Spectral gap of a quantum graph with 13 vertices and 21 wires

The wires are AB, AG, AL, BC, BD, CF, CJ, CL, DE, DG, EI, EK, FH, GJ, HI, HK, JL of length 1; EL, FM, IK, JK of length 2. The Hamiltonian is −d²/dx², with ψ continuous and outgoing slopes that add up to zero at each vertex, so λ₁ = 0. Bound the gap λ₂. Does deleting a wire raise it or lower it?

Bounds are rounded outwards (lower ones down, upper ones up). Percentages and ratios come from the printed bounds.

Cutting FM disconnects the graph, so rearrangement compares it only with an interval of the same length 25 (Nicaise): λ₂ ≥ π²/625 ≥ 0.0157.

From above, take ψ linear on each wire, with A = −3, B = −3, C = −1, D = −2, E = 0, F = 5, G = −3, H = 3, I = 2, J = −2, K = 1, L = −2, M = 11.

wire | ℓ | ∫ψ′² | ∫ψ | ∫ψ²
AB | 1 | 0 | −3 | 9
AG | 1 | 0 | −3 | 9
AL | 1 | 1 | −5/2 | 19/3
BC | 1 | 4 | −2 | 13/3
BD | 1 | 1 | −5/2 | 19/3
CF | 1 | 36 | 2 | 7
CJ | 1 | 1 | −3/2 | 7/3
CL | 1 | 1 | −3/2 | 7/3
DE | 1 | 4 | −1 | 4/3
DG | 1 | 1 | −5/2 | 19/3
EI | 1 | 4 | 1 | 4/3
EK | 1 | 1 | 1/2 | 1/3
EL | 2 | 2 | −2 | 8/3
FH | 1 | 4 | 4 | 49/3
FM | 2 | 18 | 16 | 134
GJ | 1 | 1 | −5/2 | 19/3
HI | 1 | 1 | 5/2 | 19/3
HK | 1 | 4 | 2 | 13/3
IK | 2 | 1/2 | 3 | 14/3
JK | 2 | 9/2 | −1 | 2
JL | 1 | 0 | −2 | 4
all | 25 | 89 | 4 | 710/3

With its mean removed, λ₂ ≤ 89/(710/3 − 4²/25) = 6675/17702 ≤ 0.3771.

On all such functions, ∫ψ′² − 0.36∫ψ² has the diagonal (2.64, 2.64, 3.52, 2.64, 2.9, 2.02, 2.64, 2.64, 2.02, 2.9, 2.28, 2.9, 0.26) and the off-diagonals −1.06 for ℓ = 1 and −0.62 for ℓ = 2. Of its pivots 2.64, 2.21, 3.01, 2.05, 2.35, 1.63, 1.08, 1.93, 0.796, 0.118, −73.2, 1.66, 0.011, one is negative, so these functions' gap exceeds 0.36. The rest of a general ψ vanishes at the vertices, adds its energy without a cross term, and costs at least π²/4. By Cauchy–Schwarz, 1/λ₂ ≤ 1/0.36 + 4/π², so λ₂ ≥ 0.3141. Dividing the wires into equal elements, the same two arguments give:

length | nodes | lower | upper | width/upper | time
1 | 17 | 0.334 | 0.347 | 3.7% | 2 ms
1/2 | 42 | 0.3360 | 0.3390 | 0.88% | 4 ms
1/4 | 92 | 0.33648 | 0.33721 | 0.22% | 9 ms
1/8 | 192 | 0.33657 | 0.33676 | 0.056% | 20 ms

On a wire of length ℓ, a solution of energy k² is fixed by its end values, which allows an exact count. The number of levels below k² is Σ⌊kℓ/π⌋ plus the number of negative Gaussian pivots of the vertex matrix with diagonal Σ cot kℓ and off-diagonals −1/sin kℓ.

Here every kℓ is below π, so only the pivots count.

k | pivots, A to M | count
0.58018 | 4.58, 3.85, 5.24, 3.57, 4.08, 2.82, 1.94, 3.37, 1.43, 0.599, −39.8, 3.00, 9.0×10⁻⁶ | 1
0.58019 | 4.58, 3.85, 5.24, 3.57, 4.08, 2.82, 1.94, 3.37, 1.43, 0.599, −39.9, 3.00, −3.2×10⁻⁵ | 2

The count alone gives 0.336608 ≤ λ₂ ≤ 0.336621, and its lower bound is 21 times the first one.

Deleting a wire removes both a connection and some length. The same count is repeated for each wire that lies on a loop.

deleted | trial ψ at its vertices | new λ₂ ≥ | new λ₂ ≤ | change of midpoint
CF | −1, 5 | 0.15975 | 0.15976 | −53%
JK | −2, 1 | 0.29881 | 0.29882 | −11%
BC | −3, −1 | 0.30926 | 0.30927 | −8.1%
DE | −2, 0 | 0.26399 | 0.26400 | −22%
EI | 0, 2 | 0.29594 | 0.29595 | −12%
EL | 0, −2 | 0.32981 | 0.32982 | −2.0%
FH | 5, 3 | 0.20099 | 0.20100 | −40%
HK | 3, 1 | 0.30345 | 0.30346 | −9.9%
AL | −3, −2 | 0.33899 | 0.33900 | +0.71%
BD | −3, −2 | 0.34317 | 0.34318 | +1.9%
CJ | −1, −2 | 0.32293 | 0.32294 | −4.1%
CL | −1, −2 | 0.31959 | 0.31960 | −5.1%
DG | −2, −3 | 0.34271 | 0.34272 | +1.8%
EK | 0, 1 | 0.31834 | 0.31835 | −5.4%
GJ | −3, −2 | 0.33448 | 0.33449 | −0.63%
HI | 3, 2 | 0.31202 | 0.31203 | −7.3%
IK | 2, 1 | 0.33715 | 0.33716 | +0.16%
AB | −3, −3 | 0.34139 | 0.34140 | +1.4%
AG | −3, −3 | 0.34662 | 0.34663 | +3.0%
JL | −2, −2 | 0.34141 | 0.34142 | +1.4%

Among these, the largest rise is 3.0%, for AG, and the largest fall is 53%, for CF.